Which solvable potential comes closest to a charge screened by a Gaussian cloud?

In the continuum in three dimensions, H = −½∇² + V(r) in atomic units, with V(r) = −erfc(0.5r)/r. With n radial nodes, bound the level (n = 0, ℓ = 0) by pointwise comparison with solvable potentials. Errors, in brackets, are relative to the binding energy.

Bounds are rounded outwards (lower ones down, upper ones up). Errors and the gap come from the printed numbers.

Let U be V plus the centrifugal term. If U − W ≥ c everywhere, min–max puts each level above c plus W's level, and U − W ≤ c puts it below. Each c is proved in interval arithmetic, for rounded parameters. Only some of the forms tried are listed. On each side the last is the best, leaving aside any that barely improves on a simpler one. Errors are measured from the middle of the node count's interval.

For n = 0, ℓ = 0, U = −erfc(0.5r)/r, and a validated node count gives −0.05108 < E < −0.05107.
- The Eckart form, W = ½[s(s − 1)α²/sinh²(αr) − bα coth(αr)], has the level ½[−b²/(2n + 2s)² − α²(n + s)²] if b > 2α(n + s)². With α = 0.7, s = 1 and b = 2.11: W = −0.7385 coth(0.7r) and U − W ≥ 0.7385, tightest at r ≈ 0.75 and ∞. Adding ½[−(2.11/2)² − 0.7²] ≈ −0.80151 gives E ≥ −0.0631 (24%).
- Eckart, with α = 0.69, s = 1.02 and b = 2.16: W = 0.00485622/sinh²(0.69r) − 0.7452 coth(0.69r) and U − W ≤ 0.76623, tightest at r ≈ 0.31 and 1.8. Adding ½[−(2.16/2.04)² − 0.7038²] ≈ −0.80822 gives E ≤ −0.0419 (18%).
The gap is 42%. This is how far the two best curves lie from U:
r | 0.34 | 0.84 | 1.9 | 3.8 | 6.9
probability inside r | 2% | 15% | 51% | 85% | 98%
Eckart, below | 0.0404 | 0.0012 | 0.0168 | 0.0054 | 0.0001
Eckart, above | 0.0007 | 0.0104 | 0.0002 | 0.0151 | 0.0209